The Neumann gap of a polyomino of 16 squares

A B C · · · ·
· D · · · · ·
E F G H I J K
L · M N O P ·

With ∂ψ/∂n = 0 on the boundary of these 16 unit squares, the continuum −∇² has λ₁ = 0. Bound λ₂. Refine the bounds with high-order elements.

Bounds are rounded outwards (lower ones down, upper ones up). Widths come from the printed bounds.

Let m be the mean of ψ on a square. Over adjacent pairs, Σ(m − m′)² ≤ ∫|∇ψ|², and the variance within the squares is at most ∫|∇ψ|²/π². Adding the variances between and within them gives 1/λ₂ ≤ 1/a + 1/π², where a is the gap of the squares' graph Laplacian.

Dropping MN, NO and OP leaves a tree. Join every pair of squares by its path. By Cauchy–Schwarz, 16/a is at most the largest total length of the paths through one link.

link | smaller side | sizes | each side's summed distances to it | total length
FG | ABCDEFL | 7, 9 | 12, 20 | 7×9 + 9×12 + 7×20 = 311
GH | HIJKNOP | 7, 9 | 12, 20 | 7×9 + 9×12 + 7×20 = 311
HI | IJKOP | 5, 11 | 6, 30 | 5×11 + 11×6 + 5×30 = 271
DF | ABCD | 4, 12 | 5, 32 | 4×12 + 12×5 + 4×32 = 236
BD | ABC | 3, 13 | 2, 44 | 3×13 + 13×2 + 3×44 = 197
IJ | JKP | 3, 13 | 2, 42 | 3×13 + 13×2 + 3×42 = 191
EF | EL | 2, 14 | 1, 38 | 2×14 + 14×1 + 2×38 = 118
AB | A | 1, 15 | 0, 58 | 15 + 58 = 73
BC | C | 1, 15 | 0, 58 | 15 + 58 = 73
JK | K | 1, 15 | 0, 56 | 15 + 56 = 71
JP | P | 1, 15 | 0, 56 | 15 + 56 = 71
EL | L | 1, 15 | 0, 52 | 15 + 52 = 67
IO | O | 1, 15 | 0, 46 | 15 + 46 = 61
HN | N | 1, 15 | 0, 40 | 15 + 40 = 55
GM | M | 1, 15 | 0, 38 | 15 + 38 = 53

So a ≥ 16/311 and λ₂ ≥ 0.0511. The full Laplacian has the diagonal (1, 3, 1, 2, 2, 3, 3, 3, 3, 3, 1, 1, 2, 3, 3, 2). With 0.0951 taken off it, the pivots are 0.905, 1.80, 0.349, 0.465, 1.90, 0.231, −1.41, 3.61, 2.63, 2.52, 0.509, 2.02, 1.68, 1.76, 1.57, 9.6×10⁻⁵. Only G's is negative, so a > 0.0951 and λ₂ ≥ 0.0941. From above, try a bilinear ψ with these corner values:

 21  21  21  22   ·   ·   ·   ·
 22  19  19  22   ·   ·   ·   ·
 12  12   8  −5 −12 −17 −20 −21
 13  11   1  −6 −12 −17 −20 −22
 13  13  −5  −7 −12 −17 −19   ·

Summed from A to P, ∫|∇ψ|² = (24 + 24 + 34 + 526 + 10 + 426 + 732 + 256 + 150 + 54 + 16 + 16 + 220 + 184 + 150 + 40)/6 = 477, ∫ψ² = (15510 + 14412 + 15892 + 7828 + 5188 + 2508 + 366 + 2884 + 7644 + 12348 + 15508 + 5632 + 754 + 3172 + 7644 + 12010)/36 = 10775/3 and ∫ψ = −1/2. Without its mean, ψ gives λ₂ ≤ 0.133. On triangles of diameter h, Crouzeix–Raviart elements with Liu's correction, and conforming linear ones, give these lower and upper bounds:

h | edges | lower | upper | width/upper | time
1 | 110 | 0.106 | 0.135 | 21% | 6 ms
1/2 | 412 | 0.113 | 0.125 | 9.6% | 20 ms
1/4 | 1592 | 0.1167 | 0.1214 | 3.9% | 40 ms
1/8 | 6256 | 0.1181 | 0.1200 | 1.6% | 0.2 s (also bounding λ₃ to λ₆)

The finest mesh also proves λ₃ ≥ ρ = 0.332. For a normalized trial state u of energy Λ < ρ and a field σ with div σ = −Λu and σ·n = 0 on the walls, let η² = ∫|σ − ∇u|². Lehmann–Goerisch gives 1/λ₂ ≤ 1/Λ + ρη²/(Λ²(ρ − Λ)).

degree | triangles | η² | lower | upper Λ | width/upper | time
2 | 64 | 0.0036 | 0.1161 | 0.1216 | 4.5% | 10 ms
3 | 232, graded | 4.4×10⁻⁵ | 0.118951 | 0.1190204 | 0.058% | 40 ms
4 | 400, graded | 1.3×10⁻⁶ | 0.1189874 | 0.1189895 | 0.0018% | 70 ms